A two-dimensional donor with Rashba coupling, in a Zeeman field

In effective atomic units, H = ½p² + 0.25(σ_xp_y − σ_yp_x) − 0.1σ_z − 1/r, with Pauli matrices σ. Enclose E, the lowest level with J_z = L_z + σ_z/2 = 1/2, in the 2D continuum.

Bounds, including intermediate ones, are rounded outwards (lower ones down, upper ones up), and each ε up to which W ≥ 0 is proved is rounded down. Gaps and percentages come from the printed numbers.

Without the attraction, H₀ has the lowest band ½p² − √((0.25p_y)² + (0.25p_x)² + 0.1²). At its minimum the spin lies along the field, and the energy is E₀ = −0.1.

Absorbing the coupling into a matrix gauge field costs at most (0.0625 + 0.0625)/2, so the diamagnetic inequality gives E ≥ −2 − 0.0625 − 0.1 = −2.1625. Giving 0.445p² to the attraction puts its lowest level in this sector, n = 1/2, at −2/0.89. Then the band of H₀ − 0.445p² starts at −0.25²/0.22 − 0.11·0.1²/0.125 ≥ −0.293. Together, E ≥ −2.541. From above, the trial function e^(−λr) with n, m, spin = 1/2, 0, ↑ has ⟨H⟩ = 0.5λ² − 2λ − 0.1, and λ = 2 gives E ≤ −2.1.

To prove E ≥ ε, show that H − ε has no negative eigenvalue. For a share t of the kinetic energy, write H − ε = [t(p² + λ²)/2 − 1/r] + W. The bracket is diagonal in the Sturmians, which are Coulomb functions with the common exponent λ and ⟨1/r⟩ = 1. Its entries are tλn − 1, with n = radial nodes + |m| + ½, so only the first few are negative. If W ≥ 0, then W ≥ WP(PWP)⁻¹PW for any projector P (Aronszajn), and with P on a few Sturmians that leaves a finite matrix. For one function φ, with w = ⟨s, Wφ⟩ on each Sturmian s, the determinant changes sign, so that one negative eigenvalue is lifted, if ⟨φ, Wφ⟩ + Σw²/(tλn − 1) < 0. Sturmians left out of a table have w = 0.

Take t = 0.907, λ = 2 and ε = −2.164. Then the band of H₀ − 0.4535p² starts at −0.25²/0.186 − 0.093·0.1²/0.125 ≥ −0.34347. That is at least ε + tλ²/2 = −0.35, so W ≥ 0. For the single Sturmian φ with n, m, spin = 1/2, 0, ↑,
  Wφ = [0.093/r + 0.164 + 0.25(σ_xp_y − σ_yp_x) − 0.1σ_z]φ.
The table has each operator's element between s and φ at λ = 1. By scaling, w is their sum with the weights 0.164/2 = 0.082, 0.25 and −0.1/2 = −0.05, plus 0.093 for s = φ.
s (n, m, spin) | overlap | σ_xp_y − σ_yp_x | σ_z | w | tλn − 1 | w²/(tλn − 1)
1/2, 0, ↑ | 1/2 | 0 | 1/2 | 0.10900 | −0.093 | −0.12775
3/2, 0, ↑ | −1/2 | 0 | −1/2 | −0.016000 | 1.721 | 1.49e-4
3/2, 1, ↓ | 0 | √2/2 | 0 | 0.17678 | 1.721 | 0.018159
The last column and ⟨φ, Wφ⟩ = 0.10900 add up to −4.4e-4 < 0. That lifts the bracket's only negative entry, so E ≥ −2.164.

A mixture φ = Σ c·s does better, at t = 0.9, λ = 2 and ε = −2.16. Then the band of H₀ − 0.45p² starts at −0.25²/0.2 − 0.1·0.1²/0.125 = −0.3205. That covers ε + tλ²/2 = −0.36. With ⟨X⟩ for ⟨s, Xφ⟩ at λ = 2,
  w = ⟨s, Wφ⟩ = 0.2·n·c + 0.16⟨1⟩ + 0.25⟨σ_xp_y − σ_yp_x⟩ − 0.1⟨σ_z⟩.
s (n, m, spin) | c | ⟨1⟩ | ⟨σ_xp_y − σ_yp_x⟩ | ⟨σ_z⟩ | w | tλn − 1 | w²/(tλn − 1)
1/2, 0, ↑ | 10 | 2.500 | −0.7071 | 2.500 | 0.9732 | −0.1 | −9.471
3/2, 0, ↑ | 0 | −2.500 | 0 | −2.500 | −0.1500 | 1.7 | 0.013
3/2, 1, ↓ | −1 | −0.7500 | 7.071 | 0.7500 | 1.273 | 1.7 | 0.9533
5/2, 0, ↑ | 0 | 0 | 0.7071 | 0 | 0.1768 | 3.5 | 0.0089
5/2, 1, ↓ | 0 | 0.4330 | 0 | −0.4330 | 0.1126 | 3.5 | 0.0036
Here Σ cw = 8.459 and the last column sums to −8.492. Their total is negative, so E ≥ −2.16.

Now P takes all Sturmians with n ≤ N. The upper bound is Rayleigh–Ritz's in the same shells, with its own λ, and both are checked in interval arithmetic.
N | functions | λ | t | lower | upper | gap/binding | seconds, given λ
1/2 | 1 | 2.1 | 0.868 | −2.1616 | −2.100 | 0.030 | 0.01
3/2 | 3 | 2.1 | 0.867 | −2.157728 | −2.15753 | 9.6e-5 | 0.01
5/2 | 5 | 2.1 | 0.867 | −2.1577124 | −2.1577110 | 6.8e-7 | 0.01
The binding energy obeys 2.0577110 ≤ E₀ − E ≤ 2.0577124, and relative gaps use its lower end. The earlier lower bounds fall short of the best upper one by 0.23% (diamagnetic inequality), 19% (shared kinetic energy), 0.31% (one-function projection) and 0.11% (mixture).

Perturbation theory from −2 adds −0.1 at first order, and −0.0625 (|m| = 1) at second order. Its total, −2.16250, is below the best lower bound by 0.23% of the binding energy.

At N = 3/2 and λ = 2.1, a small t leaves more Sturmians with tλn < 1, and a large t makes W ≥ 0 fail sooner:
t | 1/(tλ) | W ≥ 0 is proved up to ε = | lower
0.09 | 5.29 | −0.299 | none found
0.2 | 2.38 | −0.541 | −2.173
0.5 | 0.952 | −1.205 | −2.15798
0.867 | 0.549 | −2.1574 | −2.157728
0.93 | 0.512 | −2.503 | −2.503

The best Ritz function's moments (uncertified), with the first trial's in brackets, are ⟨1/r⟩ ≈ 4.01 (4.00), ⟨r⟩ ≈ 0.498 (0.500), ⟨σ_xp_y − σ_yp_x⟩ ≈ −0.458 (0) and ⟨σ_z⟩ ≈ 0.962 (1.00). The weights of abs(m) = 0 and 1 are 0.9811 and 0.0189.

Varying a factor on the coupling:
factor | E₀ | binding at least | at most
0.3 | −0.1 | 2.0052 | 2.0053
0.7 | −0.1 | 2.0283 | 2.0284
1 | −0.1 | 2.0577 | 2.0578
1.4 | −0.1021 | 2.1102 | 2.1103

The sector's lowest level of H + gσ_z is concave in g, and its slope is the mean ⟨σ_z⟩. So the chords between lower bounds at ±g and E ≤ −2.1577110 enclose that mean.
g | lower at g | lower at −g | mean ≥ | ≤
0.03 | −2.1288725 | −2.1866027 | 0.9612 | 0.9631
0.003 | −2.1548262 | −2.1605993 | 0.9616 | 0.9628
0.0003 | −2.1574238 | −2.1580011 | 0.9573 | 0.9670